Completing the square for H₈⁷⁺ as a bicapped trigonal antiprism

Nuclei 1–3 (charge 1) are at height z = 0.3, 0.3 from the z axis, at azimuths 0°, 120° and 240°; nuclei 4–6 (charge 1) are at height z = −0.3, 0.3 from the z axis, at azimuths 60°, 180° and 300°; nucleus 7 (charge 1) is at (0,0,0.8); nucleus 8 (charge 1) is at (0,0,−0.8). They are held fixed. An electron in ℝ³, at distances r₁, …, r₈ from them, has H = −½Δ − 1/r₁ − … − 1/r₈ in atomic units. We bound its ground energy E from below by an inequality that holds point by point.

Bounds are rounded outwards (lower ones down, upper ones up), and the proved floor on W also leaves a small margin. Gaps, and the percentages of them closed, come from the printed numbers.

For any real vector field F, ‖∇ψ + Fψ‖² ≥ 0 shows that E is at least the infimum of W = V + ½div F − ½|F|², V being H's potential. With unit vectors uᵢ pointing away from the nuclei, div uᵢ = 2/rᵢ. So F = u₁ + u₂ + u₃ + u₄ + u₅ + u₆ + u₇ + u₈ cancels V exactly, but reaches |F| = 8 far away and proves only E ≥ −32.

The point group D₃d makes the sites within {1–6} and {7,8} equivalent. The distances are
site | to 1 | to 2 | to 3 | to 4 | to 5 | to 6 | to 7 | to 8
1 | 0 | 0.520 | 0.520 | 0.671 | 0.849 | 0.671 | 0.583 | 1.14
7 | 0.583 | 0.583 | 0.583 | 1.14 | 1.14 | 1.14 | 0 | 1.6

Keep those cusps but let F = Σ fᵢuᵢ weaken with tᵢ = rᵢ/(rᵢ + 0.6). Then V + ½div F = Σ [(fᵢ − Zᵢ)/rᵢ + ½uᵢ·∇fᵢ], Zᵢ being the charges. Tuning the coefficients, and then searching among round ones nearby, gives
f₁ = 1 − 1.9t₁ − 1.2t₁² + 1.1t₁(t₂+t₃) − 0.1t₁(t₄+t₆) + 0.8t₁t₅ + 0.4t₁t₇ + 0.6t₁t₈,
f₇ = 1 − 0.1t₇ − 1.9t₇² − t₇(t₁+t₂+t₃) + 0.1t₇(t₄+t₅+t₆) + 0.4t₇t₈,
and the others by symmetry. Far away every t is 1, so Σ fᵢ = 6×1.7 + 2×(−3.3) = 3.6 and W = −6.48. At some nearer points, in floating point, with W from the two rounded columns before it:
point | all tᵢ | all fᵢ | V + ½div F | ½F² | W
centroid | 0.41 0.41 0.41 0.41 0.41 0.41 0.57 0.57 | 0.72 0.72 0.72 0.72 0.72 0.72 −0.19 −0.19 | −10.857 | 0.000 | −10.857
midway 1–2 | 0.30 0.30 0.43 0.51 0.55 0.55 0.47 0.65 | 0.83 0.83 0.62 0.75 0.62 0.62 0.26 −0.72 | −9.928 | 0.775 | −10.703
midway 1–7 | 0.33 0.44 0.44 0.60 0.62 0.60 0.33 0.69 | 0.87 0.70 0.70 0.68 0.58 0.68 0.52 −1.06 | −8.327 | 2.009 | −10.336
midway 1–4 | 0.36 0.45 0.51 0.36 0.51 0.45 0.58 0.58 | 0.87 0.71 0.57 0.87 0.57 0.71 −0.26 −0.26 | −9.352 | 1.195 | −10.547
midway 1–8 | 0.49 0.53 0.53 0.31 0.43 0.31 0.64 0.49 | 0.76 0.63 0.63 0.83 0.62 0.83 −0.64 0.19 | −10.148 | 0.592 | −10.740
At a nucleus W stays finite, but can depend on the direction of approach: −9.96 ± 0.68 at 1 and −10.03 ± 0.47 at 7. The lowest value that a search finds is −10.948, at the distances 0.36, 0.36, 0.70, 0.67, 0.89, 0.89, 0.59, 1.2 from the nuclei. Points prove nothing between them, so interval arithmetic covers space, up to symmetry, with about 30000 boxes, and proves W ≥ −10.96 in all of them and beyond. Hence E ≥ −10.96.

W is concave in the coefficients, so tuning them is a convex problem. The proved floors below come from unrounded coefficients, tuned with a penalty on their size and a margin far away to spare boxes; the last column is the optimum without those, on sample points and uncertified. If ten million boxes give no proof, the penalty is raised, and the table counts only the last try. Gaps are measured from the top of −10.5631 ≤ E ≤ −10.5617, which 17 Sturmian shells give in 2.4 s.
terms in fᵢ | coefficients | E ≥ | gap/(−E) | boxes | time | optimum
tᵢ | 2 | −13.9 | 32% | 2000 | 1.5 s | −13.8
up to tᵢ² | 4 | −12.9 | 22% | 5000 | 0.5 s | −12.8
up to tᵢ⁴ | 8 | −11.6 | 9.8% | 200000 | 1.2 s | −11.4
up to tᵢ², tᵢtⱼ | 12 | −10.73 | 1.6% | 1000000 | 17 s | −10.69
up to tᵢ³, tᵢtⱼ | 14 | −10.646 | 0.80% | 2000000 | 24 s | −10.639
up to tᵢ⁴, tᵢtⱼ, tᵢ²tⱼ, tᵢtⱼ² | 32 | −10.58 | 0.17% | 8000000 | 103 s | −10.570

From the optimum −12.8, two more powers of tᵢ close 63% of the gap, and the products tᵢtⱼ instead close 94%. Leaving out one product and its symmetric partners lowers the optimum −10.69 to −10.84 for t₁t₇ (0.583 apart), −10.79 for t₁t₄ (0.671 apart), −10.76 for t₁t₈ (1.14 apart) and −10.72 for t₇t₈ (1.6 apart), but widens the fourth row's optimal gap by under a fifth for t₁t₂ (0.520 apart) or t₁t₅ (0.849 apart).